Certified bond orders and spin correlations of [12]annulene in the Hubbard model

The molecule is C₁₂H₁₂, with the SMILES C1=CC=CC=CC=CC=CC=C1. Its 12 carbons, numbered in that order, have one π orbital each, and the 12 bonds are 1–2–…–12 and 1–12. The Hamiltonian is H = −t Σ hᵢⱼ + U Σ nᵢ↑nᵢ↓, where hᵢⱼ = Σσ (c†ᵢσ cⱼσ + h.c.) hops along a bond. Here t = 1 and U = 2, so energies are in units of t.

Consider the lowest state of this finite lattice model with 12 π electrons and total spin S = Sᶻ = 0, or the equal mixture if there are several. We bound its expectation values of four local operators X, such as h₁₂, n₁↑n₁↓ and S₁·S₂. A bond's order is ⟨hᵢⱼ⟩/2.

Bounds are rounded outwards (lower ones down, upper ones up). Ratios and percentages come from the printed numbers.

The Hückel levels are ±2, ±1.732 (twice), ±1 (twice) and 0 (twice), so 12 free electrons leave an open shell, with two in the two orbitals at 0. A Lanczos vector of spin 0 over 853,776 determinants shows that the lowest singlet has ⟨H⟩ ≤ −10.0416, against −9.3379 for the best determinant found, a correlation energy of 0.7037. So that singlet's ⟨X⟩ lies between the least and greatest values over all moments that obey its ceiling on ⟨H⟩, make ⟨A†B⟩ a positive semidefinite matrix, and have ⟨A†Z⟩ = 0 for Z = Σnᵢ − 12 and the total Sᶻ and S⁺. They are also invariant under spin rotations, particle–hole conjugation and the 24 permutations of the atoms that preserve H. A and B run over 1, cᵢσ, nᵢ, nᵢ↑nᵢ↓, cᵢ↑cᵢ↓ and the spins Sᵢ and the families below, together with adjoints, spin-rotated images and i ↔ j.

level | added | moments | ⟨H⟩ ≥ | room under the ceiling | room/correlation energy | seconds for all X
1 | nᵢ↓cᵢ↑ on the 12 atoms | 34 | −10.8064 | 0.7648 | 109% | 0.4
2 | Sᶻᵢcⱼ↑ + S⁻ᵢcⱼ↓ on the 12 bonds; Sᶻᵢcₖ↑ + S⁻ᵢcₖ↓ on the 12 pairs i, k two bonds apart | 81 | −10.3412 | 0.2996 | 43% | 0.7
3 | nᵢcⱼ↑ on the 12 bonds; c†ᵢσ cⱼσ′ and cᵢσ cⱼσ′ on the 12 bonds; c†ⱼ↓cᵢ↑cᵢ↓ on the 12 bonds; the spin-½ parts of c†cc, one factor per atom, on the 12 connected triples | 368 | −10.1958 | 0.1542 | 22% | 6.0
4 | stationarity conditions, ⟨[H, A†B]⟩ = 0, true of any eigenstate, for A and B of the form cᵢ↑ or nᵢ↓cᵢ↑ | 368 | −10.1942 | 0.1526 | 22% | 6.0

Each end of each interval on ⟨X⟩ has its own verified certificate.

X | level 1 | level 2 | level 3 | level 4 | symmetry-averaged trial state
h₁₂ | [0.99, 1.25] | [1.068, 1.233] | [1.099, 1.219] | [1.138, 1.194] | 1.166
n₁↑n₁↓ | [0.080, 0.204] | [0.116, 0.198] | [0.1314, 0.1908] | [0.1508, 0.1785] | 0.1648
S₁·S₂ | [−0.63, 0.55] | [−0.333, −0.163] | [−0.297, −0.199] | [−0.278, −0.205] | −0.249
S₁·S₃ | [−0.63, 0.63] | [−0.025, 0.132] | [0.013, 0.110] | [0.014, 0.103] | 0.056

Level 3 proves that the spins on atoms 1 and 3 are ferromagnetically correlated. Stationarity narrows the intervals by 8% for S₁·S₃ up to 53% for n₁↑n₁↓.

A worse trial state raises the ceiling. At level 3 the interval for h₁₂ then grows like this:

ceiling raised by | room | interval | width/√room
0 | 0.1542 | [1.099, 1.219] | 0.31
0.2 | 0.3542 | [1.053, 1.234] | 0.30
0.5 | 0.6542 | [0.997, 1.243] | 0.30
2 | 2.1542 | [0.784, 1.245] | 0.31

From the first row to the third, the width goes as the room to the power 0.50, near the ½ expected if the least energy at fixed ⟨X⟩ is quadratic in ⟨X⟩.